A particle in a floor plan of twelve rectangles

· A B · · ·
· C D E F G
· H I J · ·
K L · · · ·

The columns are 1, 2, 2, 1, 1 and 1 wide, and the rows, from the top, 2, 4, 1 and 2 high. Bound the lowest eigenvalue λ of the continuum −∇² in the lettered region, with ψ = 0 on its walls. Is the five-point finite-difference eigenvalue a bound here?

Bounds are rounded outwards (lower ones down, upper ones up). Gaps and percentages come from the printed bounds.

Enlarging the region lowers λ, so the enclosing 8×9 box gives λ ≥ π²(1/64 + 1/81) ≥ 0.2760. Rounding it into a disc of the same area 47 also lowers it (Faber–Krahn), so λ ≥ 2.4048²π/47 ≥ 0.3865. Along a wall-to-wall chord of length ℓ, the kinetic energy is at least π²/ℓ² per unit probability. Summed over the axis-parallel chords through a point, 1/ℓ² is 1/81 + 1/49 = 130/3969 in C; 1/49 + 1/49 = 2/49 in D; 1/81 + 1/25 = 106/2025 in H; 1/49 + 1/25 = 74/1225 in E and I; 1/81 + 1/16 = 97/1296 in A; 1/25 + 1/25 = 2/25 in J; and no less in B, F, G, K and L. So λ ≥ 130π²/3969 ≥ 0.3232.

The inscribed 5×5 rectangle CDEHIJ gives λ ≤ 2π²/25 ≤ 0.7896. A better trial state mixes the normalized ground states of three rectangles, each extended by zero: u₁ on CDEHIJ (5×5, level 0.7896), u₂ on ABCDHI (4×7, level 0.8183) and u₃ on CDEFG (7×4, level 0.8183). Where they overlap, (∫uᵢuⱼ, ∫∇uᵢ·∇uⱼ) is (0.798, 0.477) for u₁u₂ and u₁u₃; (0.605, 0.244) for u₂u₃. These are rounded to the safe side, and ψ = 3u₁ + 5u₂ + 5u₃ has ∫ψ² ≥ 137.13 and ∫|∇ψ|² ≤ 88.8414, so λ ≤ 0.6479.

Hersch's method gives each shared edge its own number p, and adds p∫ψ² over that edge to the energy on one side and −p∫ψ² on the other, which changes nothing in total. Each rectangle then separates into intervals with these Robin coefficients at their ends (∞ at walls), and λ is at least the lowest rectangle's level. The table gives each interval's two coefficients and its ground state, with rounded constants and coordinates measured within the rectangle, and adds up the exact levels, each rounded down.

rectangle | x ends: ground state | y ends: ground state | level ≥
A | (∞, −0.23): sin(0.603x) | (−0.4, ∞): sin(0.380(2−y)) | 0.363 + 0.144 = 0.507
B | (0.23, ∞): sin(0.909(2−x)) | (−0.69, ∞): sinh(0.555(2−y)) | 0.826 − 0.308 = 0.518
C | (∞, −0.26): sin(0.572x) | (0.6, 0.4): cos(0.427y − 0.95) | 0.327 + 0.181 = 0.508
D | (0.26, 0.32): cos(0.513x − 0.47) | (0.83, 0.69): sin(0.495y + 0.54) | 0.263 + 0.245 = 0.508
E | (−0.32, 0.56): sin(0.237(1−x) + 0.40) | (1.48, ∞): sin(0.678(4−y)) | 0.056 + 0.459 = 0.515
F | (−0.56, 1.03): sinh(0.304(1−x) + 0.30) | (∞, ∞): sin(πy/4) | −0.093 + 0.616 = 0.523
G | (−1.03, ∞): sinh(0.301(1−x)) | (∞, ∞): sin(πy/4) | −0.091 + 0.616 = 0.525
H | (∞, 0.07): sin(0.828x) | (1.04, −0.6): sinh(0.401y + 0.41) | 0.684 − 0.161 = 0.523
I | (−0.07, 0.17): cos(0.189x + 0.35) | (∞, −0.83): sin(0.702y) | 0.035 + 0.492 = 0.527
J | (−0.17, ∞): sin(1.45(1−x)) | (∞, −1.48): sinh(1.26y) | 2.115 − 1.586 = 0.529
K | (∞, −1.58): sinh(1.40x) | (∞, ∞): sin(πy/2) | −1.956 + 2.467 = 0.511
L | (1.58, ∞): sin(1.24(2−x)) | (∞, −1.04): sinh(1.00y) | 1.533 − 1.007 = 0.526

Hence λ ≥ 0.507, set by A. Subdividing tightens this. Each row below uses the optimal p on its grid for the lower bound, and Rayleigh–Ritz with piecewise biquadratic functions for the upper one. Graded parts grow as 1:3:5:… from both ends.

parts per side | numbers p | functions | lower | upper | gap/upper | time
1 | 14 | 29 | 0.511 | 0.552 | 7.4% | 8 ms
2 equal | 76 | 153 | 0.521 | 0.545 | 4.4% | 20 ms
4 equal | 344 | 689 | 0.530 | 0.543 | 2.4% | 40 ms
8 equal | 1456 | 2913 | 0.5361 | 0.5414 | 0.98% | 0.2 s
8 graded | 1456 | 2913 | 0.5383 | 0.5409 | 0.48% | 0.2 s
16 graded | 5984 | 11969 | 0.54001 | 0.54074 | 0.14% | 0.7 s

The certificate's 0.507 closes 78% of the gap between Faber–Krahn's 0.3865 and the upper bound 0.54074.

On a box, the five-point Laplacian always underestimates λ. On this region it gives, in floating point:

spacing | inner points | eigenvalue | verdict
1/2 | 155 | 0.54781 | too high
1/3 | 373 | 0.54538 | too high
1/4 | 685 | 0.54409 | too high
1/6 | 1591 | 0.54281 | too high
1/8 | 2873 | 0.54219 | too high
1/12 | 6565 | 0.54160 | too high
1/16 | 11761 | 0.54133 | too high

So it is not a lower bound here.